A particle in a polyiamond of 46 triangles

·· ·· ·· ·· ·· ▼A ▲B ▼C ·· ·· ·· ·· ··
·· ▲D ·· ▲E ·· ▲F ▼G ▲H ▼I ·· ·· ·· ··
·· ▼J ▲K ▼L ▲M ▼N ▲O ▼P ▲Q ▼R ▲S ·· ··
▼T ▲U ·· ▲V ▼W ▲X ▼Y ▲Z ▼a ▲b ▼c ▲d ▼e
▲f ▼g ▲h ▼i ▲j ▼k ▲l ▼m ·· ·· ·· ·· ··
▼n ·· ▼o ▲p ▼q ▲r ▼s ▲t ·· ·· ·· ·· ··

These equilateral triangles of side 1 are joined along their common edges. Bound the lowest eigenvalue λ₁ of the continuum −∇² with hard walls. How fast do the bounds converge?

Bounds are rounded outwards (lower ones down, upper ones up), and the tabulated levels μ are rounded down. Gaps and errors come from the printed numbers.

The area is 23√3/2, so Faber–Krahn gives λ₁ ≥ 0.9121. Along the three lattice directions, chord lengths ℓ are at most (6, 5, 5) in M and W; (5, 5, 5) in X; (5, 5, 4) in P and k. Each chord costs at least π²/ℓ², |∇ψ|² is 2/3 of the three squared derivatives' sum, and no triangle, listed or not, has a smaller Σ1/ℓ² than the first, so λ₁ ≥ (2π²/3)(1/36 + 1/25 + 1/25) ≥ 0.7091.

Crouzeix–Raviart functions are linear on each triangle and match only at edge midpoints. Their lowest level μ obeys μu = 16u − 4s, where s sums u over the other edges of an edge's two triangles. By Collatz–Wielandt, the largest s/u for any positive u on the 53 inner edges bounds μ from below:

edge | u | s | s/u ≤
AB | 10 | 10 + 25 = 35 | 3.500
BC | 10 | 10 + 25 = 35 | 3.500
BG | 25 | 10 + 10 + 32 + 39 = 91 | 3.640
DJ | 2 | 7 | 3.500
EL | 20 | 22 + 51 = 73 | 3.650
FG | 32 | 25 + 51 + 39 = 115 | 3.594
FN | 51 | 32 + 70 + 81 = 183 | 3.589
GH | 39 | 25 + 32 + 27 + 58 = 142 | 3.642
HI | 27 | 39 + 58 = 97 | 3.593
HP | 58 | 39 + 27 + 81 + 63 = 210 | 3.621
JK | 7 | 2 + 22 = 24 | 3.429
KL | 22 | 20 + 7 + 51 = 78 | 3.546
LM | 51 | 20 + 22 + 70 + 72 = 184 | 3.608
MN | 70 | 51 + 51 + 72 + 81 = 255 | 3.643
MW | 72 | 51 + 70 + 55 + 86 = 262 | 3.639
NO | 81 | 51 + 70 + 81 + 94 = 296 | 3.655
OP | 81 | 58 + 81 + 94 + 63 = 296 | 3.655
OY | 94 | 81 + 81 + 97 + 84 = 343 | 3.649
PQ | 63 | 58 + 81 + 36 + 55 = 230 | 3.651
QR | 36 | 63 + 55 + 13 = 131 | 3.639
Qa | 55 | 63 + 36 + 63 + 37 = 199 | 3.619
RS | 13 | 36 + 11 = 47 | 3.616
Sc | 11 | 13 + 16 + 9 = 38 | 3.455
TU | 3 | 10 | 3.334
Ug | 10 | 3 + 10 + 22 = 35 | 3.500
VW | 55 | 72 + 41 + 86 = 199 | 3.619
Vi | 41 | 55 + 38 + 55 = 148 | 3.610
WX | 86 | 72 + 55 + 97 + 89 = 313 | 3.640
XY | 97 | 94 + 86 + 89 + 84 = 353 | 3.640
Xk | 89 | 86 + 97 + 72 + 69 = 324 | 3.641
YZ | 84 | 94 + 97 + 63 + 53 = 307 | 3.655
Za | 63 | 55 + 84 + 53 + 37 = 229 | 3.635
Zm | 53 | 84 + 63 + 46 = 193 | 3.642
ab | 37 | 55 + 63 + 16 = 134 | 3.622
bc | 16 | 11 + 37 + 9 = 57 | 3.563
cd | 9 | 11 + 16 + 3 = 30 | 3.334
de | 3 | 9 | 3.000
fg | 10 | 10 + 3 + 22 = 35 | 3.500
fn | 3 | 10 | 3.334
gh | 22 | 10 + 10 + 38 + 20 = 78 | 3.546
hi | 38 | 41 + 22 + 20 + 55 = 138 | 3.632
ho | 20 | 22 + 38 + 13 = 73 | 3.650
ij | 55 | 41 + 38 + 72 + 50 = 201 | 3.655
jk | 72 | 89 + 55 + 50 + 69 = 263 | 3.653
jq | 50 | 55 + 72 + 25 + 28 = 180 | 3.600
kl | 69 | 89 + 72 + 46 + 44 = 251 | 3.638
lm | 46 | 53 + 69 + 44 = 166 | 3.609
ls | 44 | 69 + 46 + 25 + 19 = 159 | 3.614
op | 13 | 20 + 25 = 45 | 3.462
pq | 25 | 50 + 13 + 28 = 91 | 3.640
qr | 28 | 50 + 25 + 25 = 100 | 3.572
rs | 25 | 44 + 28 + 19 = 91 | 3.640
st | 19 | 44 + 25 = 69 | 3.632

So μ ≥ 16 − 4×307/84 = 29/21, from YZ. Liu's bound 1/λ₁ ≤ 1/μ + (0.1893h)² allows for what such functions miss on triangles of side h. With h = 1 it gives λ₁ ≥ 1.315. From above, take a continuous piecewise linear ψ with these values on the lattice with h = 1/2, where dots lie on the wall:

                     ·   ·   ·   ·   ·
                       ·   0   0   ·
         ·       ·       ·   2   ·   ·   ·
       ·   ·   ·   ·   ·   4   5   2   ·
     ·   0   ·   1   ·   7  10   7   ·   ·   ·
       ·   0   1   4  10  14  13   9   5   2   ·
 ·   ·   ·   ·   ·  11  16  17  14   9   5   2   ·   ·   ·
   ·   0   ·   ·   9  17  19  16  10   5   2   1   0   ·
     ·   0   ·   8  15  18  16  10   ·   ·   ·   ·   ·
   ·   0   2   6  12  15  15   9   ·
 ·   0   ·   4   8  11  11   8   ·
   ·   ·   ·   3   5   6   5   2   ·
     ·       ·   ·   ·   ·   ·   ·   ·

With Σψ² = 5098 and Σψψ′ = 13564 over neighbouring pairs, λ₁ ≤ 32(15294 − 13564)/(15294 + 13564) ≤ 1.919. On finer meshes, the same two methods give:

h | edges | μ | lower | upper | gap/upper | time
1/2 | 244 | 1.6343 | 1.6107 | 1.9035 | 15% | 20 ms
1/4 | 1040 | 1.704383 | 1.6979 | 1.8064 | 6.0% | 30 ms
1/8 | 4288 | 1.73221 | 1.73053 | 1.77247 | 2.4% | 0.1 s
1/16 | 17408 | 1.74344 | 1.74301 | 1.75980 | 0.95% | 1.4 s (also bounding λ₂ to λ₅)

Given λ₂ ≥ 3.11 from the last mesh, Lehmann–Goerisch with 5065 quartic functions narrows this to 1.751324 ≤ λ₁ ≤ 1.751411.

Against λ₁ ≈ 1.75137, halving h divides the lower bound's error by 2.63, 2.57 and 2.49 in turn, and the upper bound's by 2.76, 2.61 and 2.50. The widest corners are 300°, where ψ grows as r^(3/5), so the factor should tend to 2^(6/5) = 2.30 rather than 4.